The best order of 8 unequal parallel dipoles in a linear harmonic trap

8 classical particles move on the x axis: 5 of kind A (moment q = 1, trap energy 0.5x²), 1 of kind B (moment q = 2, trap energy x²), 1 of kind C (moment q = 2, trap energy 1.5x²) and 1 of kind D (moment q = 4, trap energy x²). A pair at distance r adds qq′/r³. Find the order in the ground state, and enclose its energy E₀.

Bounds, including the cost of other orders, are rounded outwards (lower ones down, upper ones up), and the closest rival's energy down and its slack up. Percentages come from the printed bounds.

Clusters first. Write each trap energy as kx²/2. The k total 12, so Lagrange's identity bounds the trap energy below by Σ_pairs kk′r²/24, and each pair can be minimized alone.
pair | number | energy | best r | minimum
AA | 10 | (1/24)r² + 1/r³ | 2.048 | 0.2912
AB | 5 | (1/12)r² + 2/r³ | 2.048 | 0.5824
AC | 5 | (1/8)r² + 2/r³ | 1.888 | 0.7428
AD | 5 | (1/12)r² + 4/r³ | 2.352 | 0.7684
BC | 1 | (1/4)r² + 4/r³ | 1.888 | 1.4855
BD | 1 | (1/6)r² + 8/r³ | 2.352 | 1.5368
CD | 1 | (1/4)r² + 8/r³ | 2.169 | 1.9601
So E₀ ≥ 18.36. The sum of a triple's three such pair energies has the minimum (certified as below) AAA 1.153 (×10), ABA 1.787 (×10), ACA 2.043 (×10), AAD 2.335 (×10), ACB 3.307 (×5), ABD 3.518 (×5), ACD 3.974 (×5), BCD 5.912 (×1). Each pair lies in 6 triples, and dividing the total by 6 gives E₀ ≥ 22.18. The 70 clusters of 4, divided by 15, give 26.74. The 56 clusters of 5, divided by 20, give 30.93.

In a fixed order each pair energy is convex in x′ − x, so it lies above its tangent at trial positions, a constant force 3qq′/r⁴. The particles then decouple. With G the net force on one from the others, minimizing kx²/2 − Gx gives E ≥ E_trial − Σ (kx − G)²/(2k) for that whole order. Take AAABCAAD at −3.689, −2.712, −1.846, −0.885, 0.192, 1.127, 1.952, 3.181. For each later particle, a row gives the distance, the pair energy and the force on that particle.
A₁ | 0.977, 1.0723, 3.2926 | 1.843, 0.15974, 0.26 | 2.804, 0.09072, 0.0971 | 3.881, 0.03421, 0.0264 | 4.816, 0.00895, 0.0056 | 5.641, 0.00557, 0.003 | 6.87, 0.01234, 0.0054
A₂ | 0.866, 1.53974, 5.334 | 1.827, 0.32796, 0.5385 | 2.904, 0.08167, 0.0844 | 3.839, 0.01767, 0.0138 | 4.664, 0.00986, 0.0063 | 5.893, 0.01955, 0.01
A₃ | 0.961, 2.25351, 7.0349 | 2.038, 0.23627, 0.3478 | 2.973, 0.03806, 0.0384 | 3.798, 0.01825, 0.0144 | 5.027, 0.03149, 0.0188
B₄ | 1.077, 3.20194, 8.919 | 2.012, 0.24555, 0.3661 | 2.837, 0.08759, 0.0926 | 4.066, 0.11901, 0.0878
C₅ | 0.935, 2.44678, 7.8506 | 1.76, 0.36685, 0.6253 | 2.989, 0.29958, 0.3007
A₆ | 0.825, 1.78089, 6.476 | 2.054, 0.46159, 0.6742
A₇ | 1.229, 2.15479, 5.2599
particle | G | kx | slack
A₁ | −3.6901 | −3.689 | 6.05×10⁻⁷
A₂ | −2.6944 | −2.712 | 0.000155
A₃ | −1.8603 | −1.846 | 0.000102
B₄ | −1.795 | −1.77 | 0.000156
C₅ | 0.601 | 0.576 | 0.000104
A₆ | 1.1243 | 1.127 | 3.65×10⁻⁶
A₇ | 1.9577 | 1.952 | 1.62×10⁻⁵
D₈ | 6.3568 | 6.362 | 6.76×10⁻⁶
The rows' pair energies sum to 1.38383 + 1.99645 + 2.57758 + 3.65409 + 3.11321 + 2.24248 + 2.15479, and the trap adds 25.68319. The minimum for AAABCAAD is therefore in [42.80507, 42.80563].

trial for AAABCAAD | lower | upper | gap/E₀
equal spacing 1 from −3.8, matched to the equilibrium | −40 | 45 | 199%
equilibrium rounded to 0.1 | 27 | 44 | 40%
equilibrium rounded to 0.01 | 42.70 | 42.81 | 0.26%
equilibrium rounded to 0.001 | 42.80507 | 42.80563 | 0.0013%
Measured from the final upper bound, the cluster bounds leave 57%, 48%, 38% and 28%.

The closest rival, AAABCADA, taken at −3.688, −2.71, −1.845, −0.883, 0.197, 1.145, 2.305, 3.663, has the unbalanced forces 0.01, −0.026, 0.032, −0.014, −0.001, −0.007, 0.006, 0.002, so it can't go below its energy less its slack, 42.8169 − 0.0010 = 42.8159. Certifying all 168 orders (up to reflection) at their equilibria, in interval arithmetic, took 0.4 s. The table has the lowest 14 and the highest two.
rank | order | spacings | E, at least
1 | AAABCAAD | 0.98, 0.87, 0.96, 1.08, 0.93, 0.83, 1.23 | 42.80560
2 | AAABCADA | 0.98, 0.87, 0.96, 1.08, 0.95, 1.16, 1.36 | 42.8169
3 | AAAACBAD | 0.97, 0.86, 0.81, 0.93, 1.08, 0.98, 1.24 | 42.8822
4 | AAABCDAA | 0.98, 0.87, 0.96, 1.09, 1.30, 1.21, 0.99 | 43.073
5 | AAACBAAD | 0.98, 0.87, 0.97, 1.07, 0.93, 0.82, 1.22 | 43.124
6 | AAACBADA | 0.98, 0.87, 0.97, 1.07, 0.94, 1.15, 1.35 | 43.132
7 | AAAACBDA | 0.97, 0.86, 0.81, 0.93, 1.09, 1.35, 1.36 | 43.134
8 | AAAABCAD | 0.97, 0.85, 0.81, 0.92, 1.07, 0.99, 1.25 | 43.231
9 | AABACAAD | 0.99, 1.02, 0.93, 0.92, 0.93, 0.82, 1.23 | 43.242
10 | AABACADA | 0.99, 1.02, 0.93, 0.92, 0.94, 1.16, 1.36 | 43.245
11 | AAACABAD | 0.98, 0.87, 0.96, 0.91, 0.91, 0.97, 1.23 | 43.329
12 | AAABACAD | 0.97, 0.86, 0.95, 0.91, 0.91, 0.98, 1.25 | 43.354
13 | AAACBDAA | 0.98, 0.87, 0.97, 1.08, 1.29, 1.20, 0.98 | 43.390
14 | AABCADAA | 0.99, 1.03, 1.10, 0.93, 1.11, 1.20, 0.98 | 43.421
167 | BAAAAADC | 1.00, 0.79, 0.75, 0.74, 0.74, 1.05, 1.30 | 53.84
168 | BDAAAAAC | 1.38, 1.07, 0.75, 0.74, 0.74, 0.76, 0.94 | 53.92
The first equilibrium's energy is at most 42.80561. So 42.80560 ≤ E₀ ≤ 42.80561, and the ground state is AAABCAAD. Any inequivalent order costs at least 0.011 more, about 0.026% of E₀.